Rydberg blockade on an 11-site patch of the square lattice, at detuning Δ = 1

11 atoms sit on a square grid of spacing 1 (dots are empty):
  .  1  2  3  .
  4  5  6  7  8
  .  9 10 11  .
A radius of 1.6 blockades 26 pairs. No such pair may be doubly excited. In units of half the Rabi frequency, H = −Σ σˣᵢ − Δk on the allowed configurations, where k counts excited atoms and Δ = 1. Bound the lowest energy E₀.

Bounds, including those on Hψ/ψ, ⟨k⟩ and the cliques' levels, are rounded outwards (lower ones down, upper ones up). Widths come from the printed bounds.

Keeping the blockade only inside the cliques {1,2,5,6}, {3,7,8}, {4,9}, {10,11} enlarges the space, which can only lower the energy. Each clique is then a superatom whose drive grows as √size, with lowest level −(1 + √(1 + 4×4))/2 > −2.562, −(1 + √(1 + 4×3))/2 > −2.303 and −(1 + √(1 + 4×2))/2 = −2, so E₀ ≥ −2.562 − 2.303 − 2×2 = −8.865.

Off-diagonal elements are ≤ 0, so E₀ ≥ min Hψ/ψ for any ψ > 0 (Barta). The N(k) configurations with k excitations leave at most F(k) atoms free to be excited. Take ψ = 0.81ᵏ. Then Hψ/ψ (last column) is lowest for an excited set that leaves the most free:
k | N | such a set | its free atoms | F | −k/0.81 − k − 0.81F ≥
0 | 1 | {} | {1…11} | 11 | −8.91
1 | 11 | {4} | {2,3,6,7,8,10,11} | 7 | −7.91
2 | 29 | {1,9} | {3,7,8,11} | 4 | −7.71
3 | 19 | {1,3,9} | {11} | 1 | −7.52
4 | 2 | {1,3,9,11} | {} | 0 | −8.94
So this ψ gives E₀ ≥ −8.94. From above, ψ = 0.8ᵏ weights the rows by N×0.64ᵏ ≈ 1, 7.04, 11.9, 4.98, 0.336. The unrounded weights give ⟨k⟩ ≥ 1.86573, so E₀ ≤ −(1 + 2/0.8)⟨k⟩ ≤ −6.53.

Now let ψ be any function of k. Barta gives E₀ ≥ −7.8 if every ratio r(k) = ψ(k+1)/ψ(k) has F(k)r(k) ≤ 7.8 − k − k/r(k−1). Rounding each down:
  r(0) = 7.8/11 → 0.70909
  r(1) = (7.8 − 1 − 1/0.70909)/7 → 0.76996
  r(2) = (7.8 − 2 − 2/0.76996)/4 → 0.80061
  r(3) = (7.8 − 3 − 3/0.80061)/1 → 1.05285
and finally 7.8 − 4 − 4/1.05285 ≈ 0.00079 ≥ 0. This is a tridiagonal eigenproblem with squared off-diagonals (k+1)F(k) = 11, 14, 12, 4. Rayleigh's upper bound replaces F(k) by its mean (k+1)N(k+1)/N(k), giving 11, 2²×29/11 ≈ 10.5, 3²×19/29 ≈ 5.90, 4²×2/19 ≈ 1.68.

Or each excited atom brings its own factor:
atoms | neighbours | factor | true occupation ≈
4, 8 | 4: {1,5,9} | 0.95 | 0.27
1, 3, 9, 11 | 1: {2,4,5,6} | 0.92 | 0.30
2, 10 | 2: {1,3,5,6,7} | 0.9 | 0.24
5, 7 | 5: {1,2,4,6,9,10} | 0.32 | 0.02
6 | 6: {1,2,3,5,7,9,10,11} | 0.31 | 0.01
Of the 62 configurations, none is worse than the first of these three:
  {1,3,9,11} excited, none free: −4 − 4/0.92 ≥ −8.348
  {4,6,8} excited, none free: −3 − 2/0.95 − 1/0.31 ≥ −8.332
  none excited, all free: −4×0.92 − 2×0.9 − 2×0.95 − 2×0.32 − 0.31 ≥ −8.330
So E₀ ≥ −8.348, against −8.94 with one factor.

Barta's and Rayleigh's bounds, each optimized separately, with parameters counted after symmetry and widths relative to the 2.9219 that driving provably gains below −4:
  ψ(k), from the two tridiagonal eigenvalues (4 parameters): [−7.8000, −6.6292], 40%
  a factor per excited atom (5 parameters): [−8.3318, −6.7947], 53%
  × a function of k (8 parameters): [−7.4629, −6.8260], 22%
  × a factor per free atom (13 parameters): [−7.1085, −6.8954], 7.3%
  × pair factors at distance 2 in the blockade graph (19 parameters): [−7.0152, −6.9133], 3.5%
  eigenvector (all 62 configurations): [−6.9220, −6.9219]

Elsewhere ψ(k) gives [−2.29, −2.16] at Δ = −4, [−5.85, −5.00] at Δ = 0, [−10.38, −9.17] at Δ = 2 and [−80.21, −80.08] at Δ = 20. For large Δ the ends approach −4Δ − 4/Δ and −4Δ − 1.68/Δ.